Lowest level of a polyomino of 16 squares with free and attractive walls

A · B C D E
F G H I J K
L M N O P ·

In the union of these 16 unit squares, a particle has the energy ∫|∇ψ|² + ∮αψ², so that ∂ψ/∂n + αψ = 0 on the boundary. Here α = −2 along the top of G, the top of BCDE and the bottom of K; and α = 0 (free, or Neumann) on every other wall. Bound the lowest eigenvalue λ, in the continuum. How does λ respond to a change of one wall?

Bounds are rounded outwards (lower ones down, upper ones up). Gaps come from the printed bounds.

A constant ψ gives λ ≤ (−2×6)/16 = −3/4. Along a straight run of squares, the energy per unit probability is at least the lowest level of an interval with the same length and end coefficients.

direction | runs | length | α at the ends | level ≥
along x | A | 1 | 0, 0 | 0
along x | BCDE | 4 | 0, 0 | 0
along x | FGHIJK | 6 | 0, 0 | 0
along x | LMNOP | 5 | 0, 0 | 0
along y | AFL | 3 | 0, 0 | 0
along y | BHN, CIO, DJP | 3 | −2, 0 | −4.001
along y | EK | 2 | −2, −2 | −4.266
along y | GM | 2 | −2, 0 | −4.006

No square's two runs are cheaper than E's, so slicing gives λ ≥ −4.266.

From above, try a piecewise bilinear ψ with these corner values:

 0  0 17 17 17 17 17
 0  0  2  2  2  2  2
 0  0  0  0  0  1  2
 0  0  0  0  0  0  ·

Summed over A to P, ∫|∇ψ|² = (0 + 1350 + 1350 + 1350 + 1350 + 0 + 16 + 24 + 24 + 16 + 4 + 0 + 0 + 0 + 0 + 4)/6 = 2744/3 and ∫ψ² = (0 + 3924 + 3924 + 3924 + 3924 + 0 + 16 + 48 + 48 + 64 + 112 + 0 + 0 + 0 + 0 + 4)/36 = 3997/9. The integral of ψ² is 3479/3 where α = −2. So λ ≤ −1806/571 ≤ −3.162.

Hersch's method gives each shared edge its own number p, and adds p∫ψ² over that edge to the energy on one side and −p∫ψ² on the other, which changes nothing in total. Each square then separates into intervals with these Robin coefficients at their ends (α at walls), and λ is at least the lowest square's level. The table gives each interval's two coefficients and its ground state, with rounded constants and coordinates measured within the square, and adds up the exact levels, each rounded down.

square | x ends: ground state | y ends: ground state | level ≥
A | (0, 0): 1 | (−1.934, 0): cosh(2.01(1−y)) | −4.022
B | (0, −0.034): cosh(0.185x) | (2.142, −2): sinh(2.00y + 1.7) | −0.035 − 3.990 = −4.025
C | (0.034, −0.057): cosh(0.159x + 0.22) | (2.012, −2): sinh(2.00y + 2.9) | −0.026 − 4.000 = −4.026
D | (0.057, −0.037): cos(0.133x − 0.40) | (1.503, −2): cosh(2.01y + 0.97) | 0.017 − 4.042 = −4.025
E | (0.037, 0): cos(0.191(1−x)) | (1.317, −2): cosh(2.01y + 0.78) | 0.036 − 4.061 = −4.025
F | (0, −2.57): cosh(2.60x) | (1.667, 1.934): cos(1.65y − 0.79) | −6.753 + 2.732 = −4.021
G | (2.57, −0.726): sinh(0.116x + 0.045) | (1.866, −2): cosh(2.00y + 1.7) | −0.014 − 4.011 = −4.025
H | (0.726, −0.005): cos(0.758x − 0.76) | (2.014, −2.142): cosh(2.14y + 1.7) | 0.573 − 4.597 = −4.024
I | (0.005, 0.041): cos(0.213x − 0.023) | (1.767, −2.012): cosh(2.02y + 1.4) | 0.045 − 4.068 = −4.023
J | (−0.041, −1.178): cosh(1.36x − 0.030) | (2.06, −1.503): sinh(1.48y + 0.90) | −1.841 − 2.183 = −4.024
K | (1.178, 0): cos(0.912(1−x)) | (−2, −1.317): cosh(2.20(1−y) − 0.69) | 0.831 − 4.856 = −4.025
L | (0, −0.702): cosh(0.949x) | (0, −1.667): cosh(1.77y) | −0.902 − 3.123 = −4.025
M | (0.702, −0.561): sinh(0.492x + 0.87) | (0, −1.866): cosh(1.94y) | −0.242 − 3.780 = −4.022
N | (0.561, −0.144): cos(0.543x − 0.80) | (0, −2.014): cosh(2.08y) | 0.294 − 4.319 = −4.025
O | (0.144, −0.563): cosh(0.760x + 0.19) | (0, −1.767): cosh(1.86y) | −0.578 − 3.444 = −4.022
P | (0.563, 0): cos(0.687(1−x)) | (0, −2.06): cosh(2.12y) | 0.471 − 4.496 = −4.025

Hence λ ≥ −4.026, set by C. Subdividing tightens this. Each row below uses the optimal p on its grid for the lower bound, and Rayleigh–Ritz with piecewise biquadratic functions for the upper one. Graded parts grow as 1:3:5:… from both ends.

parts per side | numbers p | functions | lower | upper | gap/(−upper) | time
1 | 22 | 85 | −4.024 | −3.951 | 1.8% | 10 ms
2 equal | 108 | 297 | −4.0160 | −4.0072 | 0.22% | 20 ms
4 graded | 472 | 1105 | −4.0138 | −4.0117 | 0.052% | 50 ms
8 graded | 1968 | 4257 | −4.01306 | −4.01271 | 0.0087% | 0.1 s
16 graded | 8032 | 16705 | −4.012869 | −4.012794 | 0.0019% | 0.6 s

With a single wall changed, the same two methods give these enclosures of λ, for seven of the ten walls.

wall | α | lower | upper
top of BCDE | −2 → 0 | −2.586 | −2.581
top of G | −2 → 0 | −4.010 | −4.009
bottom of K | −2 → 0 | −3.999 | −3.998
right of EK | 0 → ∞ | −3.842 | −3.841
top of A | 0 → ∞ | −4.013 | −4.012
right of P | 0 → ∞ | −4.010 | −4.008
left of AFL | 0 → ∞ | −4.013 | −4.012